Weighted clusters for the spin-1/2 Heisenberg model on the pendant-spin square lattice, J = (1, 1)

Spins 1/2 sit on the infinite square lattice with one extra site hanging from every site. Its 2D cell has two sites (A, B), and A(1,0) is A shifted by (1,0) cells. Each cell's three bonds form two symmetry classes:
class 1, J₁ = 1: A–A(1,0), A–A(0,1) (making a connected net)
class 2, J₂ = 1: A–B (to the pendant sites, making dimers)
H = Σ J Sᵢ·Sⱼ counts each bond once, with ħ = 1. Bound the ground-state energy per site, e.

Bounds are rounded outwards (lower ones down, upper ones up). Unless stated otherwise, gaps and percentages come from the printed numbers.

Let c₁, c₂ be the means of ⟨S·S⟩ over each class. Then e = c₁ + 0.5 c₂. Adding angular momenta shows 2c₁ + c₂ ≥ −5/4 on a three-arm star (A, B, A(1,0), A(−1,0)). Multiplying by 0.5 gives e ≥ −0.6250.

Any state bounds e from above. These repeat a unit along the given cell vectors, perhaps with commuting or disjoint gates on top, so that interval arithmetic can evaluate them on the infinite lattice.
optimized unit | repeated by | e ≤
four unentangled spins | (1,1) (1,−1) | −0.375 + 10⁻⁶
four spins with 6 commuting gates exp(−iθSᶻSᶻ), one a bond, in local axes | (1,1) (1,−1) | −0.4837
one 16-site cluster | (2,2) (2,−2) | −0.4746
one 16-site cluster joined by two 4-site gates | (2,2) (2,−2) | −0.4933

For Anderson's cluster bound, spread one cell's total couplings, 2 for c₁ and 1 for c₂, over the matching terms in a cluster, to make an operator W. Averaged over its symmetry copies, ⟨W⟩ = 2e in the ground state, so e ≥ λ/2 for its lowest eigenvalue λ. The weights can be tuned, and other terms added with weights that cancel over equivalent places, since neither changes that average. These are six of 44 clusters tried with tuned weights, each the best trade-off of bound and simplicity in its size range, except V, picked as a weaker contrast:
I, A with four of its five neighbours: A, A(−1,0), A(0,1), A(0,−1), B
II, A with its five neighbours and one further site: A, A(−1,0), A(1,0), A(0,1), A(0,−1), B, B(−1,0)
III, A with its five neighbours and four further sites: A, B, A(1,0), A(−1,0), A(0,1), A(0,−1), B(1,0), B(−1,0), B(0,1), B(0,−1)
IV, a class-1 square with nine of its twelve neighbours: A, A(1,0), A(1,1), A(0,1), B(0,1), B, B(1,1), A(−1,0), A(1,2), A(−1,1), A(0,2), A(0,−1), A(2,1)
V, A with four of its five neighbours and eight further sites: A, A(1,0), A(−1,0), A(0,1), A(0,−1), B(1,0), B(−1,0), B(0,1), B(0,−1), A(2,0), A(−2,0), A(0,2), A(0,−2)
VI, A with its five neighbours and ten further sites: A, A(−1,0), A(1,0), A(0,1), A(0,−1), B, B(−1,0), A(−1,1), A(−1,−1), A(1,1), A(1,−1), B(1,0), B(0,1), B(0,−1), A(0,2), A(0,−2)

The table has certified lower bounds on e, with the number of free weights in brackets. The gap is from a row's best bound to the best trial state's energy, relative to that energy's magnitude, 0.4933.
cluster | sites | bonds by class | equal weights | tuned weights | added pair terms | added four-site terms | gap | seconds
I | 5 | 3+1 | −0.5716 | −0.5716 (1) | −0.5716 (2) | −0.5716 (3) | 16% | <0.1
II | 7 | 4+2 | −0.5854 | −0.5438 (3) | −0.5401 (8) | −0.5401 (25) | 9.5% | 0.1
III | 10 | 4+5 | −0.5895 | −0.5401 (1) | −0.5401 (2) | none free | 9.5% | 0.2
IV | 13 | 12+3 | −0.5873 | −0.5339 (6) | −0.5183 (29) | not run | 5.1% | 2
V | 13 | 8+4 | −0.6002 | −0.5821 (1) | −0.5737 (3) | −0.5737 (4) | 16% | 0.7
VI | 16 | 14+5 | −0.5434 | −0.5242 (6) | −0.5111 (28) | not run | 3.6% | 25
On VI, tuned weights close 38% of the gap from −0.5434 and added pair terms 26%. The 10 sites of III beat the 13 of V by 0.0336.

Number the sites of VI from 1 to 16. Each row's terms share its weight evenly.
for | terms | equal weight | mean in a ground state of that W | tuned weight
c₁ | 1–2, 1–3 | 2/7 | −0.212 | 0.63
c₁ | 1–4, 1–5 | 2/7 | −0.211 | 0.77
c₁ | 2–8, 2–9, 3–10, 3–11 | 4/7 | −0.326 | 0.14
c₁ | 4–8, 4–10, 5–9, 5–11 | 4/7 | −0.312 | 0.3
c₁ | 4–15, 5–16 | 2/7 | −0.344 | 0.16
c₂ | 1–6 | 0.2 | −0.570 | 0.5
c₂ | 2–7, 3–12 | 0.4 | −0.517 | 0.17
c₂ | 4–13, 5–14 | 0.4 | −0.456 | 0.33
Equal weights let c₁ be −0.344 on 4–15 but −0.211 on the equivalent 1–4. Tuning gives these two terms the weights 0.080 and 0.39, and both means become −0.285 in a mixture of the tuned W's lowest states. For total Sᶻ = 1, 2, 3, 4, 5, W's lowest levels are −1.0484, −1.0484, −1.0484, −0.9505, −0.8235, and no other sector goes below the least of them. With these rounded weights, interval Cholesky factorization proves W ≥ −1.0484, so e ≥ −0.5242.

That optimum still tells apart operators that the lattice makes equivalent. Added terms equalize the sets (a), (b) and (c) in turn, each the best of up to four tried, using twelve of the 22 further free weights.
set | added terms | mean just before its turn | weight
(a) | S·S on 1–7, 1–12 | 0.192 | −0.535
(a) | S·S on 1–13, 1–14 | 0.198 | −0.153
(a) | S·S on 2–6, 3–6 | 0.220 | 0.308
(a) | S·S on 4–6, 5–6 | 0.215 | 0.081
(a) | S·S on 7–8, 7–9, 10–12, 11–12 | 0.232 | −0.062
(a) | S·S on 8–13, 9–14, 10–13, 11–14 | 0.233 | 0.249
(a) | S·S on 13–15, 14–16 | 0.232 | 0.112
(b) | S·S on 1–15, 1–16 | 0.166 | −0.091
(b) | S·S on 2–3 | 0.205 | 0.068
(b) | S·S on 4–5 | 0.166 | −0.052
(b) | S·S on 8–9, 10–11 | 0.239 | 0.011
(b) | S·S on 8–10, 9–11 | 0.242 | 0.064
(c) | S·S on 1–8, 1–9, 1–10, 1–11 | 0.176 | −0.25
(c) | S·S on 2–4, 2–5, 3–4, 3–5 | 0.183 | 0.141
(c) | S·S on 8–15, 9–16, 10–15, 11–16 | 0.226 | 0.109
The eight earlier weights are now 0.564, 0.78, −0.005, 0.441, 0.22, 0.589, 0.065, 0.346. With this rounding, W ≥ −1.0243, so e ≥ −0.5122, a gain of 0.012. With unrounded weights, the three steps bring 50%, 29% and 21% of the gain. The table's −0.5111 comes from a separate certificate, with all 28 free weights tuned to seven decimals.

The best lower bound is the table's entry for VI with added pair terms, whose certificate isn't printed. So −0.5111 ≤ e ≤ −0.4933, which is 0.1183 to 0.1361 below the unentangled state's −0.375. Quantum Monte Carlo on 968 sites at temperature 1/40 gives an uncertified −0.4984 ± 0.0001, 71% of the way from the lower bound to the upper.
uncertified mean | optimum of cluster VI | best trial state | difference × coefficient in e
c₁ | −0.2702 | −0.2652 | 0.0050
c₂ | −0.4816 | −0.4564 | 0.0126
The last column adds up to 0.0176, which differs from cluster VI's gap of 0.0178 owing to rounding.

Retuning cluster IV, without added terms, at other values of J₂ gives these bounds, beside its uncertified means:
J₂ | e ≥ | c₁ | c₂
0.25 | −0.3892 | −0.36 | −0.26
0.5 | −0.4275 | −0.34 | −0.35
0.75 | −0.4763 | −0.32 | −0.43
1.25 | −0.5989 | −0.26 | −0.55
1.5 | −0.6702 | −0.23 | −0.59
2 | −0.8269 | −0.17 | −0.66
Used as a trial state at another J₂, the original ground state has energy e + (0.5 c₂)(J₂ − 1), which can't be below that row's bound. Since e ≤ −0.4933, J₂ = 2 gives c₂ ≥ (−0.8269 + 0.4933)/0.5 ≥ −0.668 and J₂ = 0.25 gives c₂ ≤ (−0.3892 + 0.4933)/(−0.375) ≤ −0.277.